An interlayer exciton above a metal gate

The carriers' planes are d = 2 apart, and the nearer is 2 from the gate, so v = 1/√(r² + 4) − 1/√(r² + 36). In excitonic units the relative motion in the continuum plane has H = −½∇² + V, with V = −v. Enclose E, the lowest level with angular momentum m = 1.

Bounds are rounded outwards (lower ones down, upper ones up). Gaps and percentages come from the printed numbers.

On radial functions, with measure r dr, H = −½(d²/dr² + (1/r)d/dr) + 0.5/r² + V. Near 0, v ≈ 1/3, and far out v ≈ 16/r³. Since V ≥ −1/r, the Coulomb level with no nodes, n = 3/2, gives E ≥ −1²/(2·1.5²) = −2/9.

The positive function ψ = r (r + 43)^(−15.91) exp(−0.01r) has
  Hψ/ψ = V − 0.00005 + 0.57/r − 0.7141/(r + 43) − 134.51905/(r + 43)².
Interval arithmetic shows that this exceeds −0.019 everywhere, so by Barta's theorem E does too.
Some values, each from the unrounded v:
r | r·v | V | Hψ/ψ
0.2 | 0.0662 | −0.331 | 2.43
0.7 | 0.214 | −0.306 | 0.421
2 | 0.391 | −0.195 | 0.00721
4 | 0.340 | −0.0849 | −0.0186
5 | 0.288 | −0.0577 | −0.0170
7 | 0.202 | −0.0289 | −0.0156
10 | 0.123 | −0.0123 | −0.0167
20 | 0.0372 | −0.00186 | −0.0186
40 | 0.00982 | −2.45e-4 | −0.0142

Temple's E ≥ ⟨H⟩ − variance/(ρ − ⟨H⟩) needs a floor ρ under all but one level of m = 1. Counting nodes in a staircase below V gives ρ = −0.0001. The trial φ = r (1 + 0.45r)exp(−0.45r) has Hφ = r (0.405 − 0.0455625r)exp(−0.45r) + Vφ, so ⟨H⟩ ≈ 0.050625 − 0.062004 = −0.011379, the first term being kinetic, with variance 8.13e-5. Subtracting 8.13e-5/0.0113 gives E ≥ −0.0186.

Lehmann's and Ritz's bounds from r (1 + αr)exp(−αr), with a geometric sequence of α chosen afresh in each row. The moments (uncertified) are Ritz's, and the variance is that of the mixture with the highest Temple bound. Gaps are relative to the binding at the best upper bound.
functions | first α | ratio | ⟨r⟩ | ⟨v⟩ | variance | lower | upper | gap/binding | seconds, given the α
1 | 0.45 | – | 6.00 | 0.0620 | 8.1e-5 | −0.0186 | −0.0113 | 0.58 | 0.005
2 | 0.28 | 2 | 7.11 | 0.0535 | 6.7e-6 | −0.01309 | −0.01255 | 0.043 | 0.007
3 | 0.33 | 2 | 6.89 | 0.0547 | 1.2e-6 | −0.012604 | −0.012505 | 0.0079 | 0.008
5 | 0.3 | 1.5 | 7.06 | 0.0538 | 5.2e-7 | −0.012576 | −0.012544 | 0.0025 | 0.01
8 | 0.2 | 1.5 | 7.15 | 0.0535 | 2.9e-10 | −0.012558457 | −0.012558442 | 1.2e-6 | 0.01
12 | 0.2 | 1.3 | 7.14 | 0.0535 | 3.5e-12 | −0.01255844759 | −0.01255844746 | 1.0e-8 | 0.02

So −0.01255844759 ≤ E ≤ −0.01255844746. Half of the variance comes from r < 5.5 with one function, and from r < 40 with 12. Relative to the binding energy, the earlier lower bounds fall short of the best upper one by 1670% (Coulomb) and 51% (Barta).

Some low levels:
m, level | lower | upper
0, 1 | −0.116588 | −0.116587
1, 1 | −0.012559 | −0.012558
0, 2 | −0.002176 | −0.002175
So 2p lies at least 0.0103 below 2s, with which 1/r makes it degenerate. The first two s levels' upper bounds give binding energies in the ratio 54, against 9 for 1/r. Three more cases were skipped as too weakly bound, if bound at all.